Vibrational levels v = 0 to 3 of ¹³C¹³⁰Te

The ¹Σ⁺ state of ¹³C¹³⁰Te, not rotating, is modelled in cm⁻¹ on the whole line by

H = −3.651 d²/dx² + V, V = 49220y² + 1500y³ + 3500y⁴ + 2800y⁵ + 1000y⁶, y = 1 − e⁻ˣ < 1.

Here x = 1.6(r − 1.893) for a bond length r in Å, and the reduced mass 11.82 u gives the kinetic coefficient K = 3.651. V was fitted to B3LYP/def2-TZVPP energies from 1.68 to 2.21 Å (rms error 0.4 cm⁻¹ about its unrounded minimum) and made to keep a single well outside that range; the rounded numbers define H.

Enclose the eigenvalues E₀ < … < E₃. Could a single Morse curve have these 4 levels? All claims are about this model, not about experiment.

Bounds, including derived ones and any figure marked "at least", are rounded outwards (lower ones down, upper ones up). Unless stated otherwise, widths and differences come from the printed numbers.

A lower bound on E₃ from a trial function needs one on E₄ first. The Morse curve M = 49200(y + 0.0007)² − 5 lies under V, since V − M ≈ 4.976 − 68.88y + 20y² + 1500y³ + 3500y⁴ + 2800y⁵ + 1000y⁶ is never negative for y ≤ 1 (Sturm's theorem). Its levels, 848.2471(v + ½) − 3.651(v + ½)² − 5, are lower bounds by the min–max principle: E₀ ≥ 418.2, E₁ ≥ 1259.1, E₂ ≥ 2092.7, E₃ ≥ 2919.1 and E₄ ≥ 3738.1.

As trial functions take φ_v = exp(−(115.97 − v)x − 116.4e⁻ˣ) L_v^(231.94 − 2v)(232.8e⁻ˣ), with L a Laguerre polynomial. They are the eigenfunctions of a Morse curve close to 49467(y + 0.000601)², and their mean energies ε and variances σ² are rational. Kato's inequalities, ε − σ²/(β − ε) ≤ E_v ≤ ε + σ²/(ε − α) for E_(v−1) ≤ α < ε < β ≤ E_(v+1), pass each level's best bound so far to its neighbour. Going down, the first step is 2929.6425 − 41.49/(3738.1 − 2929.6425) for E₃. Going up from E₀ ≤ 423.229, the first step is 1264.8505 + 16.97/841.6215 for E₁.

v | ε | σ² | lower | upper
0 | 423.2290 | 9.097 | 423.218 | 423.229
1 | 1264.8505 | 16.97 | 1264.830 | 1264.871
2 | 2100.3133 | 18.29 | 2100.291 | 2100.336
3 | 2929.6425 | 41.49 | 2929.591 | 2929.693

Lehmann's method uses all functions at once: if (H − λ)(H − 3738.1) is negative on a j-dimensional space, at least j levels lie between λ and 3738.1, and as at most 4 lie below that, E_(4−j) > λ. Take exp(−(112.97 + k)x − 116.4e⁻ˣ) for k = 0, …, N − 1, which span φ₀ to φ₃ at N = 4. With Ritz values from above, the widths, in parts per million of the fundamental (841.6 cm⁻¹), are as follows. The first row is the table above, and the others are taken before rounding. Only the first row's time includes optimizing the exponents.

functions | E₀ | E₁ | E₂ | E₃ | time
one each | 13 | 49 | 53 | 120 | 500 ms
N = 4 | 0.0089 | 2.9 | 10 | 58 | 7 ms
N = 8 | <0.001 | <0.001 | <0.001 | 0.73 | 10 ms
N = 12 | <0.001 | <0.001 | <0.001 | <0.001 | 10 ms

Combining the same 4 functions divides the width by 1500 for E₀, and by 2.1 for E₃. For v = 1, ε is provably below E_v (by 0.0016), so the mean alone would have been a false upper bound. The best of these enclosures for ¹³C¹³⁰Te, rounded outwards, are:

v | E_v | E_v − 2E_(v−1) + E_(v−2)
0 | [423.21965, 423.21966] | –
1 | [1264.85210, 1264.85211] | –
2 | [2100.31212, 2100.31213] | [−6.17245, −6.17241]
3 | [2929.61802, 2929.61803] | [−6.15414, −6.15410]

A Morse spectrum has equal second differences, so these levels are not one. Extrapolating it from the lowest three gives 3E₂ − 3E₁ + E₀ for v = 3. That lies in [2929.59968, 2929.59975], and is too low by at least 0.018 cm⁻¹.

Gaps and ratios use the printed bounds unless stated. Intermediate decimals and uncertified values are each rounded from full precision.